Seven quantum particles joined as a network of 12 bonds: bounds from springs

Seven distinguishable particles of mass 1 move in the two-dimensional continuum at zero total momentum. They are bonded along 12, 14, 15, 23, 25, 34, 35, 36, 45, 47, 56, 57, and H = Σpᵢ²/2mᵢ + Σ_bonds v(r), with ħ = 1. Bound the ground-state energy E for v = −1/r and v = r.

Bounds are rounded outwards (lower ones down, upper ones up), and the constants in their formulas in the safe direction. Percentages come from the printed numbers.

If the kinetic energy is at least Σap², with each p conjugate to its bond, then E is at least the sum of the lowest levels e(a) of ap² + v. The naive split divides each particle's 1/2m equally among its bonds. Any springs kr²/2 on the bonds give a split that wastes nothing: if their ground state has ⟨r²⟩ = D on a bond, then a = kD²/2 and p = Σₗ⟨rₗ·r⟩pₗ/⟨r²⟩ (optimized Hall–Post). In the tables D, a and e are rounded down in turn, and sums count each bond of a row. For k = 1 the normal modes' z = ω² solve (z − 2)(z − 4)(z − 7)(z³ − 11z² + 36z − 34) = 0, and are 1.66, 2, 3.53, 4, 5.81, 7, so Σω = ΣD ≈ 11.64.
bonds | naive a | D | a
12 | 1/6 + 1/6 = 1/3 | 1.02172 | 0.52195
14, 23 | 1/6 + 1/8 = 7/24 | 0.98517 | 0.48527
15, 25 | 1/6 + 1/12 = 1/4 | 0.91483 | 0.41845
34 | 1/8 + 1/8 = 1/4 | 0.94382 | 0.44539
35, 45 | 1/8 + 1/12 = 5/24 | 0.84358 | 0.35581
36, 47 | 1/8 + 1/4 = 3/8 | 1.06220 | 0.56413
56, 57 | 1/12 + 1/4 = 1/3 | 1.02995 | 0.53039

For v = −1/r, scaling gives e(a) = −1/a. The best springs obey k ∝ 1/D^(3/2), solved by iteration (0.06 s) and rounded.
bond | naive e | e at k = 1 | tuned k | D | a | e
12 | −3.000 | −1.916 | 0.69 | 1.1799 | 0.4802 | −2.083
14 (×2) | −3.429 | −2.061 | 0.75 | 1.1145 | 0.4657 | −2.148
15 (×2) | −4.000 | −2.390 | 0.86 | 1.0168 | 0.4445 | −2.250
34 | −4.000 | −2.246 | 0.83 | 1.0430 | 0.4514 | −2.216
35 (×2) | −4.800 | −2.811 | 1 | 0.9202 | 0.4233 | −2.363
36 (×2) | −2.667 | −1.773 | 0.57 | 1.3421 | 0.5133 | −1.949
56 (×2) | −3.000 | −1.886 | 0.6 | 1.2905 | 0.4996 | −2.002
Summing over bonds gives E ≥ −42.792 (naive), −26.004 (k = 1) and −25.723 (tuned k). Parabolas α + 1.65 kr²/2 that touch v lie above it, so envelope theory gives Σα + Σω ≤ −19.298 + 10.020 × √1.65, and E ≤ −6.427. A Gaussian with variances sD has ⟨H⟩ ≤ 2.5050/s − 14.224/√s, so E ≤ −20.191 at s = 0.124. Write it as exp(−ρ²/4s). Any function of this hyperradius ρ sees at most −0.83500∇² − 46.117/ρ in 12 dimensions, the operator that reproduces those terms, so E ≤ −21.049.
Thus −25.723 ≤ E ≤ −21.049. Relative to the best upper bound, the three splits fall short by 103%, 24% and 22%, and the envelope misses by 69%. Tuning the springs closes 6% of the gap left at k = 1.

For v = r, scaling gives e(a) ≥ 1.73721 a^(1/3). The best springs obey k ∝ 1/√D, solved by iteration (0.06 s) and rounded.
bond | naive e | e at k = 1 | tuned k | D | a | e
12 | 1.204 | 1.39871 | 0.9 | 1.06475 | 0.51016 | 1.38810
14 (×2) | 1.152 | 1.36514 | 0.92 | 1.02069 | 0.47923 | 1.35946
15 (×2) | 1.094 | 1.29937 | 0.96 | 0.94204 | 0.42597 | 1.30710
34 | 1.094 | 1.32667 | 0.94 | 0.97237 | 0.44438 | 1.32567
35 (×2) | 1.029 | 1.23100 | 1 | 0.86422 | 0.37343 | 1.25099
36 (×2) | 1.252 | 1.43541 | 0.88 | 1.12144 | 0.55335 | 1.42621
56 (×2) | 1.204 | 1.40621 | 0.89 | 1.08448 | 0.52336 | 1.39997
Summing over bonds gives E ≥ 13.760 (naive), 16.19964 (k = 1) and 16.20123 (tuned k). Parabolas α + 1.1 kr²/2 that touch v lie above it, so envelope theory gives Σα + Σω ≤ 5.888 + 11.192 × √1.1, and E ≤ 17.627. A Gaussian with variances sD has ⟨H⟩ ≤ 2.7980/s + 15.090 √s, so E ≤ 16.263 at s = 0.516. Functions of its hyperradius see at most −0.93267∇² + 4.4478 ρ in 12 dimensions, so E ≤ 16.248.
Thus 16.20123 ≤ E ≤ 16.248. Relative to the best upper bound, the three splits fall short by 15%, 0.30% and 0.29%, and the envelope misses by 8.5%. Tuning the springs closes 3% of the gap left at k = 1.